Eight spin-polarized electrons on Haldane's sphere at 2l = 21 with V₁, V₃ and V₅ repulsion

N = 8 spin-polarized electrons share the 22 orbitals of one Landau level on a sphere, a finite shell with l = 21/2. That is the value 2l = 3 N − 3 of Laughlin's ν = 1/3 state. With n_m the number of pairs of angular momentum 2l − m (m odd), and Haldane's pseudopotentials V_m as coefficients,
H = n₁ + 0.5 n₃ + 0.25 n₅.
Bound the ground-state energy E.

Bounds are rounded outwards (lower ones down, upper ones up), and the certificate's constant down. Gaps come from the printed numbers, and the shares of the excess are rounded to sum to 100%.

The 11 numbers n_m ≥ 0 sum to 28. Spread evenly over the pair states they give 8.21, the mean energy of all 319,770 states. The occupations 1100000000111110000001 of the L_z orbitals give E ≤ 6.04. An unrestricted determinant (0.1 s) gives E ≤ 5.73. The best vector in 8,512 occupation states (0.3 s) gives E ≤ 5.21. Gaps to the best upper bound are given as shares of the 3.00 gained below that mean.

Minimizing ⟨H⟩ over mean n_m, under conditions that every state obeys, bounds E from below. The rank-k density multipole has the square G_k = 8 + 2 Σ R_k(m) n_m ≥ 0, where the 6j symbol in R_k(m) = 22(−1)^m{21/2 21/2 21−m; 21/2 21/2 k} makes it a polynomial in x = (21 − m)(22 − m)/241.5 − 1: R₁ = x, R₂ = (483 x² + 2 x − 161)/320.
The G_k with k ≤ 1 leave the bound at the trivial 0.
With G₁ and G₂ alone, the minimum 3.76 has n₃ ≈ 7.53, n₇ = 46/3 and n₂₁ ≈ 5.13, where R₂ ≈ −0.239, −0.478, 1.000 and G₁ = G₂ = 0. Dually, with rounded multipliers, every V_m ≥ 0.2995 + 0.7275 R₁ + 0.4280 R₂, and Σ R_k n_m ≥ −4, so E ≥ 28·0.2995 − 4·1.1555 ≥ 3.76.
With G₁, …, G₃ alone, the minimum 3.79 has n₁ ≈ 1.39, n₃ ≈ 4.81, n₇ ≈ 16.98 and n₂₁ ≈ 4.82, where R₃ ≈ −0.083, −0.454, 0.184, −1.000 and G₁ = G₂ = G₃ = 0. Dually, again with rounded multipliers, every V_m ≥ 0.3081 + 0.7396 R₁ + 0.4499 R₂ + 0.0185 R₃, so E ≥ 28·0.3081 − 4·1.2080 ≥ 3.79.
With G₁, …, G₅ alone, the minimum 3.93 has n₁ ≈ 0.726, n₃ ≈ 6.43, n₇ ≈ 15.34, n₁₇ ≈ 2.85 and n₁₉ ≈ 2.66, where R₅ ≈ −0.468, 0.215, −0.205, −0.059, −0.649 and G₁ = G₂ = G₃ = G₅ = 0.
With G₁, …, G₁₀ alone, the minimum 4.07 has n₁ ≈ 1.12, n₃ ≈ 4.85, n₅ ≈ 2.13, n₇ ≈ 14.35, n₁₇ ≈ 3.63 and n₂₁ ≈ 1.91, where R₁₀ ≈ −0.052, −0.345, 0.213, −0.235, −0.349, 1.000 and G₁ = G₂ = G₅ = G₉ = G₁₀ = 0.
Each row gives the bound, and the multipole that its minimum violates most, both from unrounded n_m.
conditions | E ≥ | gap | worst multipole | time
G_k, k ≤ 1 | 0.00 | 174% | G₂ = −18 | <1 ms
G_k, k ≤ 2 | 3.76 | 48% | G₉ = −13 | <1 ms
G_k, k ≤ 3 | 3.79 | 47% | G₁₅ = −12 | <1 ms
G_k, k ≤ 4 | 3.79 | 47% | G₁₅ = −12 | <1 ms
G_k, k ≤ 5 | 3.93 | 43% | G₁₀ = −6.0 | <1 ms
G_k, k ≤ 6 | 3.93 | 43% | G₁₀ = −6.0 | <1 ms
G_k, k ≤ 8 | 3.93 | 43% | G₁₀ = −6.0 | 1 ms
G_k, k ≤ 10 | 4.07 | 38% | G₁₅ = −8.1 | 2 ms
G_k, k ≤ 12 | 4.07 | 38% | G₁₅ = −8.1 | 2 ms
G_k, k ≤ 16 | 4.15 | 35% | all ≥ 0 | 3 ms

A rounded certificate for the full linear program subtracts
0.359 G₁ + 0.2128 G₂ + 0.0162 G₃ + 0.0112 G₅ + 0.0295 G₉ + 0.0285 G₁₀ + 0.0287 G₁₄ + 0.0308 G₁₅
from H, leaving the constant −5.7336 and pair energies ≥ 0.3531. So E ≥ 28·0.3531 − 5.7336 ≥ 4.15. The best trial state's excess of 1.06 over that sits, by unrounded values, in G₁₅ (16%), G₁₄ (14%), n₁₁ (13%), G₉ (12%), G₅ (11%) and G₂ (10%), with the other 24% in smaller terms.

For cubic O, O†O + OO† has no three-body part, so it constrains the n_m too. Its positivity for O = a†a†a† (T1: 27 blocks up to 4×4, 50 ms) gives 4.21 (gap 33%). Adding O = a†a†a (T2: 31 blocks up to 11×11, 0.1 s) gives 4.94 (gap 9.0%). In all, 4.94 ≤ E ≤ 5.21, with the lower bound from the run with T2, whose own certificate isn't printed.

The mean n_m for m ≤ 19 at each optimum, and the structure factor from all the unrounded n_m (uncertified):
m | x | spread evenly | linear program | + T1, T2 | best trial
1 | 0.74 | 4.97 | 0.97 | 1.25 | 0.19
3 | 0.42 | 4.48 | 5.25 | 5.57 | 7.92
5 | 0.13 | 4.00 | 2.24 | 3.64 | 4.26
7 | −0.13 | 3.52 | 13.26 | 7.45 | 3.59
9 | −0.35 | 3.03 | 0.81 | 3.26 | 3.64
11 | −0.54 | 2.55 | 0 | 1.27 | 2.82
13 | −0.70 | 2.06 | 0 | 0.67 | 1.84
15 | −0.83 | 1.58 | 0.72 | 1.73 | 1.40
17 | −0.92 | 1.09 | 1.35 | 1.89 | 1.23
19 | −0.98 | 0.61 | 2.73 | 1.07 | 0.91
G_k/8 for k = 1, …, 12, linear program: 0, 0, 0, 2.70, 0, 0.87, 1.44, 1.65, 0, 0, 0.95, 1.48.
+ T1, T2: 0.00, 0.09, 0.40, 1.67, 0.70, 0.91, 1.42, 0.88, 0.52, 0.42, 0.70, 0.91.
Best trial: 0.00, 0.06, 0.35, 1.07, 1.26, 1.61, 1.16, 0.78, 0.56, 0.46, 0.45, 0.52.

With the same H and other fluxes:
2l | E ≥ | E ≤
19 | 5.98 | 6.20
20 | 5.44 | 5.76
21 | 4.94 | 5.21
22 | 4.48 | 4.82
The cusp E(20) + E(22) − 2E(21) lies between −0.50 and 0.70, which leaves its sign open.